Particular solutions in a notched hexagon

The vertices are A(0, 0), B(4, 0), C(4, 3), D(3, 1), E(3, 3) and F(0, 2), anticlockwise. Enclose the lowest eigenvalues of the continuum −∇² with hard walls.

Bounds are rounded outwards (lower ones down, upper ones up), and the relative error ε is rounded up.

In polar coordinates about a corner, with θ = 0 on the next side and continuous across the polygon, write [ν] = J_ν(1.63r) sin νθ. If ν is a multiple of 180°/angle, this vanishes on both adjacent sides. The sum u of the terms below solves −∇²u = 1.63²u exactly, and is fitted to be small on the walls. Every fit starts from an accurate finite-element estimate of the level.

corner | angle | terms | r, θ at (1.6, 1.2) | value there
A | 90° | −0.57[2] + 1.86[4] | 2.000, 36.9° | −0.0946
B | 90° | −2.47[2] − 0.47[4] | 2.683, 63.4° | −0.3602
C | 26.57° | −2.83[6.776] | 3.000, −26.6° | 0
D | 333.43° | 0.57[0.540] + 0.33[1.080] + 0.45[1.620] + 0.68[2.159] − 0.28[2.699] − 1.1[3.239] + 0.22[3.779] + 1[4.319] | 1.414, 81.9° | 0.7044
E | 71.57° | 1.04[2.515] | 2.280, 33.7° | 0.4723
F | 108.43° | 0.33[1.660] − 1.06[3.320] | 1.789, 63.4° | 0.2830

side | u at its midpoint, corner by corner | proved bound on its size along the side
AB | 0.2954 − 0.2258 + 0.1503 − 0.2172 = 0.0027 | 0.020
BC | 0.4221 + 0.0087 − 0.4154 − 0.0074 = 0.0080 | 0.014
CD | 0.5757 − 0.6217 − 0.1756 + 0.2226 = 0.0010 | 0.012
DE | 0.605 − 0.967 + 0.002 + 0.371 = 0.011 | 0.029
EF | −0.644 + 0.469 − 0.008 + 0.174 = −0.009 | 0.025
FA | 0.453 − 0.765 + 0.338 − 0.019 = 0.007 | 0.021

On the disc of radius 1.2 about (1.6, 1.2), the angular mean of u is 1.005 J₀(1.63r), whose square integrates to 1.005²π×1.2²(J₀² + J₁²), with J₀ = 0.249 and J₁ = 0.579 at the rim. So ‖u‖ ≥ 1.34. Then ε = (wall maximum)√area/‖u‖ ≤ 0.029√9.5/1.34 ≤ 0.067, and Moler–Payne puts a level between 1.63²/(1 ± ε), in [2.49, 2.85]. It is λ₁, since finite elements prove λ₂ ≥ 5.73. Longer sums, with the wavenumber refitted, give:

terms | relative error ε | lower | upper | time
24 | 0.010 | 2.656 | 2.710 | 0.2 s
32 | 0.0016 | 2.6787 | 2.6873 | 0.3 s
40 | 0.00058 | 2.6814 | 2.6846 | 0.4 s
48 | 0.00026 | 2.6822 | 2.6837 | 0.4 s

With one corner left out and all 40 terms placed at the others, ε is useless without D (ν = 0.540), 0.0070 without F (ν = 1.660), 0.00061 without B (ν = 2), 0.00056 without A (ν = 2), 0.00056 without C (ν = 6.776) and 0.00051 without E (ν = 2.515).

Higher levels are enclosed in the same way, and numbered by finite-element bounds on their neighbours.

level | the one before ≤ | the next ≥ | ε, 48 terms | enclosure
2 | 2.69 | 7.00 | 0.00089 | 5.817 to 5.828
3 | 5.83 | 9.43 | 0.00083 | 7.134 to 7.147
4 | 7.15 | 10.4 | 0.0027 | 9.718 to 9.772